Squares of differential operators for a quartic dispersion

(a) On the line, with p = −i d/dx, let H = p⁴ + (1/2)px²p + (1/2)p² + 6x⁴ + (1/2)x². Enclose E₀, the infimum of ⟨H⟩.
(b) As in (a), with H = p⁴ + 2px²p + (1/2)p² + 6x⁴ + (1/2)x².
(c) As in (a), with H = p⁴ + 3px²p + (1/2)p² + 6x⁴ + (1/2)x².

Bounds are rounded outwards (lower ones down, upper ones up). Gaps and percentages come from the rounded numbers as printed.

(a) H is real, so take ψ real. Products are reduced by parts: ∫fψψ′ = −½∫f′ψ², ∫fψ′ψ″ = −½∫f′ψ′² and ∫fψψ″ = ∫(½f″ψ² − fψ′²).

The squares
  ‖ψ″ − (1/4)x²ψ + ψ‖² = ⟨p⁴ + (1/2)px²p − 2p² + (1/16)x⁴ − (1/2)x² + 1/2⟩
  (95/16)‖x²ψ − (28/95)ψ‖² = ⟨(95/16)x⁴ − (7/2)x² + 49/95⟩
  (5/2)‖ψ′ + (4/3)xψ‖² = ⟨(5/2)p² + (40/9)x² − 10/3⟩
  (1/18)‖xψ‖² = ⟨(1/18)x²⟩
add up to ⟨H − 1321/570⟩, so E₀ ≥ 1321/570 > 2.31.

Mixing xψ′ into the squares does better:
  ‖ψ″ + 2x²ψ + 2xψ′ + ψ‖² = ⟨p⁴ − 4p² + 4x⁴ − 8x² + 3⟩
  2‖x²ψ + (1/2)xψ′‖² = ⟨(1/2)px²p + 2x⁴ − 3x²⟩
  (9/2)‖ψ′ + (14/9)xψ‖² = ⟨(9/2)p² + (98/9)x² − 7⟩
  (11/18)‖xψ‖² = ⟨(11/18)x²⟩
These add up to ⟨H − 4⟩, so E₀ ≥ 4.

The state e^(−3x²/4) has ⟨p⁴⟩ = 27/16, ⟨px²p⟩ = 3/4, ⟨p²⟩ = 3/4, ⟨x⁴⟩ = 1/3 and ⟨x²⟩ = 1/3, so E₀ ≤ 27/16 + 3/8 + 3/8 + 2 + 1/6 = 221/48 < 4.61.

The state (1 + x²/3)e^(−x²) has ⟨p⁴⟩ = 91/57, ⟨px²p⟩ = 179/228, ⟨p²⟩ = 127/171, ⟨x⁴⟩ = 299/912 and ⟨x²⟩ = 77/228, so E₀ ≤ 91/57 + 179/456 + 127/342 + 299/152 + 77/456 = 6151/1368 < 4.50.

So 4.00 ≤ E₀ ≤ 4.50, a gap of 12% of the height above the least value of H's Weyl symbol (4.16). Numerically (uncertified) E₀ ≈ 4.408. On the same scale the lower bounds 2.31 and 4.00 miss it by 50% and 9.8%, and the upper bounds 4.61 and 4.50 by 4.9% and 2.2%.

(b) The squares
  ‖ψ″ − x²ψ + ψ‖² = ⟨p⁴ + 2px²p − 2p² + x⁴ − 2x² − 1⟩
  5‖x²ψ − (2/5)ψ‖² = ⟨5x⁴ − 4x² + 4/5⟩
  (5/2)‖ψ′ + (8/5)xψ‖² = ⟨(5/2)p² + (32/5)x² − 4⟩
  (1/10)‖xψ‖² = ⟨(1/10)x²⟩
add up to ⟨H − 21/5⟩, so E₀ ≥ 21/5 = 4.2.

Mixing xψ′ into the squares does better:
  ‖ψ″ + (61/25)x²ψ + (13/5)xψ′ + (33/25)ψ‖² = ⟨p⁴ + (47/25)px²p − (131/25)p² + (3721/625)x⁴ − (7869/625)x² + 1994/625⟩
  (29/625)‖x²ψ + (35/29)xψ′ − (38/29)ψ‖² = ⟨(49/725)px²p + (29/625)x⁴ − (181/625)x² + 2774/18125⟩
  (38/725)‖xψ′ + (15/19)ψ‖² = ⟨(38/725)px²p − 24/2755⟩
  (287/50)‖ψ′ + (438/287)xψ‖² = ⟨(287/50)p² + (95922/7175)x² − 219/25⟩
  (159/14350)‖xψ‖² = ⟨(159/14350)x²⟩
These add up to ⟨H − 2577/475⟩, so E₀ ≥ 2577/475 > 5.42.

The state e^(−3x²/4) has ⟨p⁴⟩ = 27/16, ⟨px²p⟩ = 3/4, ⟨p²⟩ = 3/4, ⟨x⁴⟩ = 1/3 and ⟨x²⟩ = 1/3, so E₀ ≤ 27/16 + 3/2 + 3/8 + 2 + 1/6 = 275/48 < 5.73.

So 5.42 ≤ E₀ ≤ 5.73, a gap of 6.7% of the height above the least value of H's Weyl symbol (4.65). Numerically (uncertified) E₀ ≈ 5.649. On the same scale the lower bounds 4.20 and 5.42 miss it by 31% and 4.9%, and the upper by 1.7%.

(c) The squares
  ‖ψ″ − (3/2)x²ψ + ψ‖² = ⟨p⁴ + 3px²p − 2p² + (9/4)x⁴ − 3x² − 2⟩
  (15/4)‖x²ψ − (2/5)ψ‖² = ⟨(15/4)x⁴ − 3x² + 3/5⟩
  (5/2)‖ψ′ + (8/5)xψ‖² = ⟨(5/2)p² + (32/5)x² − 4⟩
  (1/10)‖xψ‖² = ⟨(1/10)x²⟩
add up to ⟨H − 27/5⟩, so E₀ ≥ 27/5 = 5.4.

Mixing xψ′ into the squares does better:
  ‖ψ″ + (29/12)x²ψ + (11/4)xψ′ + (17/12)ψ‖² = ⟨p⁴ + (131/48)px²p − (67/12)p² + (841/144)x⁴ − (1885/144)x² + 53/18⟩
  (23/144)‖x²ψ + (27/23)xψ′ − (13/23)ψ‖² = ⟨(81/368)px²p + (23/144)x⁴ − (107/144)x² + 65/414⟩
  (7/138)‖xψ′ + (6/7)ψ‖² = ⟨(7/138)px²p − 1/161⟩
  (73/12)‖ψ′ + (112/73)xψ‖² = ⟨(73/12)p² + (3136/219)x² − 28/3⟩
  (1/73)‖xψ‖² = ⟨(1/73)x²⟩
These add up to ⟨H − 131/21⟩, so E₀ ≥ 131/21 > 6.238.

The state e^(−3x²/4) has ⟨p⁴⟩ = 27/16, ⟨px²p⟩ = 3/4, ⟨p²⟩ = 3/4, ⟨x⁴⟩ = 1/3 and ⟨x²⟩ = 1/3, so E₀ ≤ 27/16 + 9/4 + 3/8 + 2 + 1/6 = 311/48 < 6.480.

So 6.238 ≤ E₀ ≤ 6.480, a gap of 4.9% of the height above the least value of H's Weyl symbol (4.94). Numerically (uncertified) E₀ ≈ 6.4435. On the same scale the lower bounds 5.400 and 6.238 miss it by 21% and 4.2%, and the upper by 0.74%.